The monomer–dimer gas on the stacked square–octagon lattice with two types of bond

The infinite stacked square–octagon lattice has sites A, B, C and D in each cell (r₁,r₂,r₃). With a bare letter meaning cell 0, the bonds of type 1 are the translates of A–B, A–C, A–D(0,−1,0), B–C(−1,0,0), B–D and C–D; those of type 2 are the translates of A–A(0,0,1), B–B(0,0,1), C–C(0,0,1) and D–D(0,0,1). Dimers cover bonds, no two sharing a site, with activity 3z on type 1 and z on type 2, where z = 1/4. Bound the pressure p = lim (ln Z)/N per site.

Bounds are rounded outwards (lower ones down, upper ones up). Gaps and percentages come from the printed numbers.

By Heilmann–Lieb the matching polynomial's roots are real, with squares x ≤ 4×10 = 40, as a path continues along bonds of total weight at most 10. So p is the mean of g(x) = ½ ln(1 + (1/4)x), whose derivatives alternate in sign. By Godsil, ⟨xᵏ⟩ counts closed walks of length 2k on the tree of self-avoiding paths, each outward step weighted by its activity over z.

From any site, the paths of 1, 2, … steps weigh 11, 92, 776, 6266, 51230, and the closed walks of 2, 4, … steps 11, 11² + 3×3×8 + 2×10 = 213, 11³ + 2×11×92 + 3×3×8² + 2×10² + 776 = 4907, then 123199 and 3257091.
With seven rings of 4 bonds per cell, of total weight 135, the mean first departs from that on the tree of all non-reversing paths at k = 4: 123469 − 8×135/4 = 123199.

For k = 0, 1, …, the moments mₖ = ⟨xᵏ⟩ begin 1, 11, 213, 4907, 123199, 3257091, 89136699, 2500548663. The means of (40 − x)xᵏ begin 29, 227, 3613, 73081, 1670869, 41146941.

A Gauss, Radau or Lobatto rule replaces the spectrum by a few weighted nodes with the same moments up to order K, fixing none, one or both ends of x's range as nodes. The others are the roots of a polynomial that is orthogonal under the weight which vanishes at those ends. The rule integrates a Hermite interpolant of g, whose remainder has one sign, so rules with a node at 0 give lower bounds and the others upper bounds.
K = 1: Lobatto gives (29/40) g(0) + (11/40) g(40), so p ≥ 0.329.
   Gauss gives g(11), so p ≤ 0.661.
K = 2: Radau gives (92/213) g(0) + (121/213) g(213/11), so p ≥ 0.501.
   Radau gives (841/933) g(227/29) + (92/933) g(40) ≈ 0.489 + 0.118, so p ≤ 0.607.
K = 3: Lobatto gives 0.3684 g(0) + 0.5922 g(3613/227) + 0.03936 g(40) ≈ 0 + 0.475 + 0.047, so p ≥ 0.522.
   Gauss, from the roots of 23x² − 641x + 2152, gives 0.6463 g(3.904) + 0.35371 g(23.965) ≈ 0.22009 + 0.34392, so p ≤ 0.565.
K = 4: Radau, from the roots of 4304x² − 154999x + 1081369, gives 0.2711 g(0) + 0.48885 g(9.4634) + 0.24007 g(26.55) ≈ 0 + 0.2967 + 0.2440, so p ≥ 0.540.
   Radau, from the roots of 26624x² − 649599x + 1767809, gives 0.58250 g(3.1205) + 0.40155 g(21.28) + 0.015946 g(40) ≈ 0.1680 + 0.3702 + 0.0191, so p ≤ 0.558.
K = 5: Lobatto, from the roots of x² − 32.5956x + 196.859, gives 0.2442 g(0) + 0.4635 g(8.006) + 0.285745 g(24.5899) + 0.006571 g(40) ≈ 0 + 0.254719 + 0.280996 + 0.007878, so p ≥ 0.5435.
   Gauss, from the roots of 20938x³ − 928914x² + 10134405x − 16362539, gives 0.45820 g(1.9467) + 0.37032 g(14.253) + 0.17148 g(28.165) ≈ 0.09085 + 0.28108 + 0.17873, so p ≤ 0.5507.

Gaps are relative to the last row's midpoint, p ≈ 0.548, and K = 9 is skipped.
K | p ≥ | p ≤ | gap/p
6 | 0.5464 | 0.5496 | 0.58%
7 | 0.5469 | 0.5484 | 0.27%
8 | 0.54752 | 0.54813 | 0.11%
10 | 0.54772 | 0.54786 | 0.026%
11 | 0.547748 | 0.547807 | 0.011%
These rules and 11 exact moments took 0.6 s. The Mayer series begins 11/8 − 213/64 + 4907/384 − 123199/2048 ≈ −49.33, with growing terms. At K = 8, knowing only x ≤ 80 gives p ≤ 0.54824, and having no ceiling p ≤ 0.54835, which multiply the gap by 1.2 and 1.4.

The covered share of the sites is ρ = ⟨zx/(1 + zx)⟩. Its derivatives in x alternate too, and the rules without the top node are Padé approximants. These are the first few.
ρ ≤ 11z/(1 + 11z) ≤ 0.7334
ρ ≥ 121z/(11 + 213z) ≥ 0.4708
ρ ≤ (253z + 2152z²)/(23 + 641z + 2152z²) ≤ 0.6224
ρ ≥ (47344z + 788237z²)/(4304 + 154999z + 1081369z²) ≥ 0.5522
ρ ≤ (230318z + 5758260z² + 16362539z³)/(20938 + 928914z + 10134405z² + 16362539z³) ≤ 0.5894
K = 11 gives 0.57715 ≤ ρ ≤ 0.57763. The Bethe approximation, which ignores rings, gives p ≈ 0.54728, and that lies 0.085% of p below the lower bound.